Three electrons on a sphere around a monopole

Three electrons move on a continuous sphere of radius R = 0.5 bohr, pierced evenly by five flux quanta (all Landau levels, no Zeeman term). In units of R and ħ²/mR², and with kinetic momenta π, H = Σ½πᵢ² + ΣV over three pairs, with V = 0.5/r along the chord r. E is the lowest level with S = 1/2, L = 3/2.

Bounds are rounded outwards (lower ones down, upper ones up). Gaps come from the printed numbers.

Shells l = 5/2, 7/2, 9/2, 11/2, … have energies 1.25, 4.75, 9.25, 14.75, … This symmetry first occurs in the configuration (5/2)³, and has 1, 4, 4, 3, 1, 8, 2, … multiplets at kinetic energies 3.75, 7.25, 10.75, 11.75, 14.25, 15.25, 17.25, … So r ≤ 2 gives E ≥ 3.75 + 3 × 0.25 = 4.5.

In Legendre polynomials 1/r = ΣPₖ and r = 4/3 − (4/5)P₁ − (4/21)P₂ − (4/45)P₃ − (4/77)P₄ − … By exchange symmetry and angular momentum J, that state and the first of some other symmetries have these numbers of pairs.
pair | J | ⟨1/r⟩ = ⟨P₀⟩ + ⟨P₁⟩ + … | ⟨r⟩ | S = 1/2, L = 3/2 | S = 3/2, L = 3/2 | S = 3/2, L = 5/2 | S = 1/2, L = 1/2
(5/2)², antisymmetric | 0 | 1 − 5/7 + 5/14 − 5/42 + 1/42 + … = 6/11 | 24/13 | 0 | 0 | 2/3 | 0
(5/2)², antisymmetric | 2 | 1 − 23/49 + 1/28 + 29/588 − 1/84 + … = 325/539 | 1700/1001 | 3/7 | 15/7 | 5/6 | 3/2
(5/2)², antisymmetric | 4 | 1 + 5/49 − 5/28 − 95/1764 − 1/252 + … = 4199/4851 | 1292/1001 | 15/14 | 6/7 | 3/2 | 0
(5/2)², symmetric | 1 | 1 − 31/49 + 23/98 − 11/294 − 1/294 + … = 130/231 | 1800/1001 | 6/5 | 0 | 0 | 0
(5/2)², symmetric | 3 | 1 − 11/49 − 29/196 + 79/1764 + 19/1764 + … = 1105/1617 | 1.5366 | 3/10 | 0 | 0 | 3/2
For S = 1/2, L = 3/2, first order is 3.75 + 0.5 × (0.2584 + 0.9274 + 0.6753 + 0.2050), so E ≤ 4.784. Bazley's V ≥ Π(ΠV⁻¹Π)⁻¹Π, with Π projecting on this configuration, puts 1/⟨r⟩ for ⟨1/r⟩, giving 3.75 + 0.5 × (0.2524 + 0.8301 + 0.6673 + 0.1952) ≈ 4.723. The untouched levels start at 7.25, so E ≥ 4.722.

Projecting V + c on all products under a kinetic cut leaves the others above cut − 3c. For example 1/(V + 10.8) ≈ 0.0887 − 0.00344P₁ − 0.00311P₂ − 0.00285P₃ − … Against Rayleigh–Ritz there, relative to the Coulomb shift 1.03:
cut | multiplets | c | lower | upper | gap | time
11.75 | 9 | 2.3 | 4.7753 | 4.7793 | 0.39% | 60 ms
17.25 | 21 | 4.1 | 4.7770 | 4.7787 | 0.17% | 0.13 s
25.25 | 46 | 6.8 | 4.77775 | 4.77850 | 0.073% | 0.38 s
37.25 | 98 | 10.8 | 4.77808 | 4.77839 | 0.030% | 2.4 s
At the last cut c = 0 would give 4.77606. Altogether 4.77808 ≤ E ≤ 4.77839. In the trial state's main configurations, the projected (and trial) state has weight 0.999 (0.999) in (5/2)³, and its pairs average P₁ ≈ −0.312 (−0.312), P₂ ≈ 0.014 (0.014) and P₃ ≈ −0.018 (−0.018).

The same method encloses those other symmetries' lowest levels.
symmetry | first in | first order | lowest level | against E
S = 3/2, L = 3/2 | (5/2)³ | 3.75 + 0.5 × (1.2921 + 0.7419) ≈ 4.767 | [4.76256, 4.76276] | 0.01532 to 0.01583 below
S = 3/2, L = 5/2 | (5/2)³ | 3.75 + 0.5 × (0.3636 + 0.5025 + 1.2984) ≈ 4.832 | [4.82559, 4.82593] | 0.04720 to 0.04785 above
S = 1/2, L = 1/2 | (5/2)³ | 3.75 + 0.5 × (0.9045 + 1.0250) ≈ 4.715 | [4.71353, 4.71359] | 0.06449 to 0.06486 below